A donor in a parabolic dot and a magnetic field

The confinement has ω_x = 0.25, ω_y = 0.25 and ω_z = 0.25, and B = 3 lies along z. In effective atomic units and without spin, H = ½(p + A)² + 0.03125x² + 0.03125y² + 0.03125z² − 1/r, with A = (−1.5y, 1.5x, 0). Enclose E, the lowest level with L_z = m = −3 and odd parity under z → −z, in the 3D continuum.

Bounds, including intermediate ones, are rounded outwards (lower ones down, upper ones up). Gaps and percentages come from the printed numbers.

In this sector H = H₀ − 1/r with H₀ = ½p² + (37/32)ρ² + 0.03125z² − 4.5, where ρ² = x² + y². Its transverse frequency is 1.5207. Its spectrum in the sector starts at E₀ = 4·1.5207 + 1.5·0.25 − 4.5 ≈ 1.958.

Dropping the harmonic terms leaves the Coulomb level n = 5, so E ≥ −1/50 − 4.5. By the diamagnetic inequality in the half-space z > 0, 0.13(p + A)² − 1/r ≥ −0.125/0.26. The rest of H is at least 1.5151, so E ≥ 1.0343. The tangent (37/32)ρ² ≥ 4.5519 − 4.48/ρ² turns |m| = 3 into 0.2 and n into 2.2, so dropping the well in z, E ≥ −0.0515. Giving 0.0385p² to the attraction puts its level n = 5 at −0.02/0.077. Then H₀ − 0.0385p² starts at 6.4578·√0.923 − 4.5 ≥ 1.7041. Together, E ≥ 1.4443. From above, the trial function r⁴ e^(−λr) with nℓ = 5g has ⟨H⟩ = 0.5λ² − 0.2λ − 4.5 + (897/32)/λ², and λ = 2.8 gives E ≤ 2.4355.

To prove E ≥ ε, show that H − ε has no negative eigenvalue. For a share t of the kinetic energy, write H − ε = [t(p² + λ²)/2 − 1/r] + W. The bracket is diagonal in the Sturmians, which are Coulomb functions with the common exponent λ and ⟨1/r⟩ = 1. Its entries are tλn − 1, with n = radial nodes + ℓ + 1, so only the first few are negative. If W ≥ 0, then W ≥ WP(PWP)⁻¹PW for any projector P (Aronszajn), and with P on a few Sturmians that leaves a finite matrix. For one function φ, with w = ⟨s, Wφ⟩ on each Sturmian s, the determinant changes sign, so that one negative eigenvalue is lifted, if ⟨φ, Wφ⟩ + Σw²/(tλn − 1) < 0. Sturmians left out of a table have w = 0.

Take t = 0.061, λ = 3 and ε = 1.483. Then H₀ − 0.0305p² starts at 6.4578·√0.939 − 4.5 ≥ 1.7577. That is at least ε + tλ²/2 = 1.7575, so W ≥ 0. For the single Sturmian φ with nℓ = 5g,
  Wφ = [14.085/r − 10.483 + (37/32)ρ² + 0.03125z²]φ.
The table has each operator's element between s and φ at λ = 1. By scaling, w is their sum with the weights −10.483/3 ≈ −3.4943, 1.15625/3³ ≈ 0.042824 and 0.03125/3³ ≈ 0.0011574, plus 14.085 for s = φ.
s (nℓ) | overlap | ρ² | z² | w | tλn − 1 | w²/(tλn − 1)
5g | 5 | 120 | 45 | 1.804 | −0.085 | −38.29
6g | −√10/2 | −36√10 | −27√10/2 | 0.6004 | 0.098 | 3.678
7g | 0 | 72√55/11 | 27√55/11 | 2.100 | 0.281 | 15.69
7i | 0 | −42√110/11 | 42√110/11 | −1.669 | 0.281 | 9.913
8g | 0 | −12√55/11 | −9√55/22 | −0.3500 | 0.464 | 0.2640
8i | 0 | 6√385/11 | −6√385/11 | 0.4459 | 0.464 | 0.4285
The last column and ⟨φ, Wφ⟩ = 1.804 add up to −6.5 < 0. That lifts the bracket's only negative entry, so E ≥ 1.483.

Now P takes all Sturmians with n ≤ N. The upper bound is Rayleigh–Ritz's in the same shells, with its own λ, and both are checked in interval arithmetic.
N | functions | λ | t | lower | upper | gap/binding | seconds, given λ
5 | 1 | 3 | 0.061 | 1.483 | 2.44 | 2.4 | 0.009
6 | 2 | 4 | 0.0413 | 1.491 | 2.23 | 1.8 | 0.01
7 | 4 | 3 | 0.057 | 1.514 | 1.84 | 0.81 | 0.009
9 | 9 | 2.5 | 0.0664 | 1.530 | 1.67 | 0.35 | 0.01
11 | 16 | 4 | 0.0367 | 1.5445 | 1.605 | 0.15 | 0.01
14 | 30 | 4 | 0.03607 | 1.5514 | 1.566 | 0.036 | 0.02
18 | 56 | 4 | 0.03594 | 1.55309 | 1.5547 | 0.0040 | 0.02
24 | 110 | 4 | 0.03593 | 1.553247 | 1.553288 | 1.0e-4 | 0.08
32 | 210 | 5 | 0.02568 | 1.5532588 | 1.55326090 | 5.2e-6 | 0.3
44 | 420 | 5 | 0.025 | 1.55326080607 | 1.55326080653 | 1.1e-9 | 0.2
With E₀ ≈ 1.957762530298, the binding energy obeys 0.40450172376 ≤ E₀ − E ≤ 0.40450172423, and relative gaps use its lower end. The earlier lower bounds fall short of the best upper one by 1500% (free atom), 128% (diamagnetic inequality), 397% (tangent), 27% (shared kinetic energy) and 17% (one-function projection). For a host like InAs (mass 0.023, permittivity 15) the energy unit is 2.78 meV, so this level lies about 1.12 meV below E₀ at 1.66 T.

Keeping only the lowest angular momenta, at N = 24 and the same λ, with t searched afresh:
max ℓ | its weight in ψ at N = 44 (uncertified) | lower | upper
4 | 0.5566 | 1.495 | 2.14
6 | 0.2893 | 1.533 | 1.77
8 | 0.1073 | 1.5456 | 1.637
10 | 0.0338 | 1.5507 | 1.586
12 | 0.0096 | 1.5524 | 1.565

The best Ritz function's moments (uncertified), with the first trial's in brackets, are ⟨1/r⟩ ≈ 0.423 (0.560), ⟨ρ²⟩ ≈ 2.59 (3.06) and ⟨z²⟩ ≈ 4.50 (1.15).

Other levels, bounded the same way:
sector | level | lower | upper | level − E ≥ | ≤
m = 0, even in z | 1 | 0.36615 | 0.36618 | −1.18712 | −1.18708
m = 0, odd in z | 1 | 1.33365 | 1.33366 | −0.21962 | −0.21960
m = −1, even in z | 1 | 0.86334 | 0.86335 | −0.68993 | −0.68991

The sector's lowest level of H + gρ² is concave in g, and its slope is the mean ⟨ρ²⟩. So the chords between lower bounds at ±g and E ≤ 1.55326080653 enclose that mean.
g | lower at g | lower at −g | mean ≥ | ≤
0.3 | 2.28549688269 | 0.71988191011 | 2.44 | 2.78
0.03 | 1.63039810006 | 1.47513305931 | 2.571 | 2.605
0.003 | 1.56101847762 | 1.54549323201 | 2.5858 | 2.5892
The magnetic moment is −dE/dB = 1.5 − 0.75⟨ρ²⟩, so it lies between −0.4419 and −0.4393.